Forces and potentials from energy bounds for ¹A′ and ³A′ in BeHeH⁵⁺ (isosceles triangle with apex angle 120°, R = 2 bohr)

Two electrons move in the continuum around fixed nuclei: Be and H are each a distance R from He, at an angle of 120°, where R = 2. In atomic units Ĥ = h₁ + h₂ + 1/r₁₂, with h = −∇²/2 − 4/r_Be − 2/r_He − 1/r_H. Energies omit the nuclear repulsion, 2/2 + 8/2 + 4/3.464 ≈ 6.155. The point group is Cs, with Be at (1.03, 0, 0), He at (−0.91, −0.48, 0) and H at (−2.30, 0.96, 0). In each of the sectors ¹A′ (totally symmetric) and ³A′, the levels are E₀ ≤ E₁ ≤ …, with each multiplet counted once. What does an enclosure of E₀ prove about the exact state?

Bounds are rounded outwards (lower ones and ρ down, upper ones up), and the factor 2λ + 2c − s is rounded up. Relative widths come from the printed numbers.

Certified lower bounds on the levels of h include −9.297 (1a′), −4.593 (2a′), −3.276 (3a′) and −3.219 (4a′). Their sums bound the levels of Ĥ, as the repulsion is positive. Bazley's projection, 1/r₁₂ ≥ (Q r₁₂ Q)⁻¹ with Q spanned by the pairs of 33 orbitals, restores part of it:

sector | some low configurations without repulsion | Bazley's E₀ ≥ | Bazley's E₁ ≥
¹A′ | (1a′)² −18.594, 1a′ 2a′ −13.890, 1a′ 3a′ −12.573 | −16.472 | −13.317
³A′ | 1a′ 2a′ −13.890, 1a′ 3a′ −12.573, 1a′ 4a′ −12.516 | −13.333 | −11.809

A normalized ψ of K correlated Gaussians has λ = ⟨Ĥ⟩ and r = (Ĥ − λ)ψ. Even with half its kinetic energy, h is certified to stay above −19.7. So with T the electrons' kinetic energy and any s > 0, Ĥ + c ≥ (T + s)/2 for c = 39.4 + s/2. Given ρ ≤ E₁ and μ ≥ ⟨r|(Ĥ + c)⁻¹|r⟩, the weighted Temple inequality bounds λ − E₀ by ε = μ(ρ + c)/(ρ − λ). Where Bazley's bound on E₀ is closer, ε is the distance to that. The part χ of ψ orthogonal to the exact state lies above ρ and has ⟨χ|Ĥ − E₀|χ⟩ ≤ ε, so ‖χ‖² ≤ b = ε/(ρ − λ) and ⟨χ|T|χ⟩ ≤ τ = 2ε + (2λ + 2c − s)b. By hydrogen's inequality ⟨χ|1/r|χ⟩ ≤ ‖χ‖‖∇χ‖, its 1/r₁₂ is at most √(bτ), and its Σ1/r over both electrons twice that. For an operator A ≥ 0, √⟨A⟩ obeys the triangle inequality, so the exact mean lies between the two values (√⟨ψ|A|ψ⟩ ± √⟨χ|A|χ⟩)², once the larger is divided by 1 − b. Each step is rounded outwards, with μ covering the rounding of λ, and each ± has one more unit in its last digit for the rounding of the root before it.

¹A′ has ρ = −13.317, s = 10 and c = 44.4. Some smaller bases give:

K | λ | μ | ε | b | τ | √(T in ψ) ± √τ | exact T
16 | −16.2417 | 0.00290 | 0.0309 | 0.0106 | 0.553 | 3.691 ± 0.745 | [8, 20]
32 | −16.24289 | 0.000336 | 0.00357 | 0.00123 | 0.0642 | 3.691 ± 0.255 | [11.8, 15.6]
64 | −16.243020 | 2.14×10⁻⁵ | 0.000228 | 7.80×10⁻⁵ | 0.00407 | 3.6905 ± 0.0639 | [13.15, 14.10]

At K = 128 (13 s), λ = −16.2430277 and μ = 2.52×10⁻⁶. Rounding up, ε = 0.0000268, b = 0.0000268/2.9260277 = 9.16×10⁻⁶, τ = 2·0.0000268 + 46.32·9.16×10⁻⁶ = 0.000478 and √(bτ) = 6.62×10⁻⁵.

A | mean in ψ | its root ± √(bound in χ) | exact mean | relative width
T | 13.62008 | 3.6905 ± 0.0220 | [13.45, 13.79] | 2.5%
1/r₁₂ | 2.185288 | 1.47827 ± 0.00815 | [2.161, 2.210] | 2.2%
Σ1/r_Be | 7.36230 | 2.7134 ± 0.0117 | [7.29, 7.43] | 1.9%
Σ1/r_He | 1.00963 | 1.0048 ± 0.0117 | [0.986, 1.034] | 4.8%
Σ1/r_H | 0.57993 | 0.7615 ± 0.0117 | [0.562, 0.598] | 6.2%

³A′ has ρ = −11.809, s = 10 and c = 44.4. Some smaller bases give:

K | λ | μ | ε | b | τ | √(T in ψ) ± √τ | exact T
32 | −13.3226 | 0.00265 | 0.0104 | 0.00688 | 0.380 | 3.174 ± 0.618 | [6.5, 14.5]
64 | −13.32380 | 0.000258 | 0.00556 | 0.00368 | 0.204 | 3.174 ± 0.453 | [7.4, 13.3]
128 | −13.323910 | 2.67×10⁻⁵ | 0.000575 | 0.000380 | 0.0210 | 3.174 ± 0.146 | [9.1, 11.1]

At K = 256 (43 s), λ = −13.323920 and μ = 4.73×10⁻⁶. Rounding up, ε = 0.000102, b = 0.000102/1.514920 = 6.74×10⁻⁵, τ = 2·0.000102 + 52.16·6.74×10⁻⁵ = 0.00372 and √(bτ) = 0.000501.

A | mean in ψ | its root ± √(bound in χ) | exact mean | relative width
T | 10.07542 | 3.1742 ± 0.0611 | [9.69, 10.47] | 7.7%
1/r₁₂ | 0.54107 | 0.7356 ± 0.0225 | [0.508, 0.575] | 12%
Σ1/r_Be | 4.55527 | 2.1343 ± 0.0318 | [4.42, 4.70] | 6.1%
Σ1/r_He | 2.46850 | 1.5711 ± 0.0318 | [2.36, 2.57] | 8.5%
Σ1/r_H | 0.78233 | 0.8845 ± 0.0318 | [0.72, 0.84] | 15%

The total energy E is E₀ ∈ [λ − ε, λ] plus the centres' own [6.1547, 6.1548]. The virial theorem gives the force on a uniform stretch, −R dE/dR = E + ⟨T⟩:

state | E | E + ⟨T⟩ | dE/dR | the frame tends to
¹A′ | [−10.0884, −10.0882] | [3.3616, 3.7018] | [−1.86, −1.68] | expand
³A′ | [−7.1694, −7.1691] | [2.5206, 3.3009] | [−1.66, −1.26] | expand

The exact means are ordered as follows.
T: ³A′ < ¹A′
1/r₁₂: ³A′ < ¹A′
Σ1/r_Be: ³A′ < ¹A′
Σ1/r_He: ¹A′ < ³A′
Σ1/r_H: ¹A′ < ³A′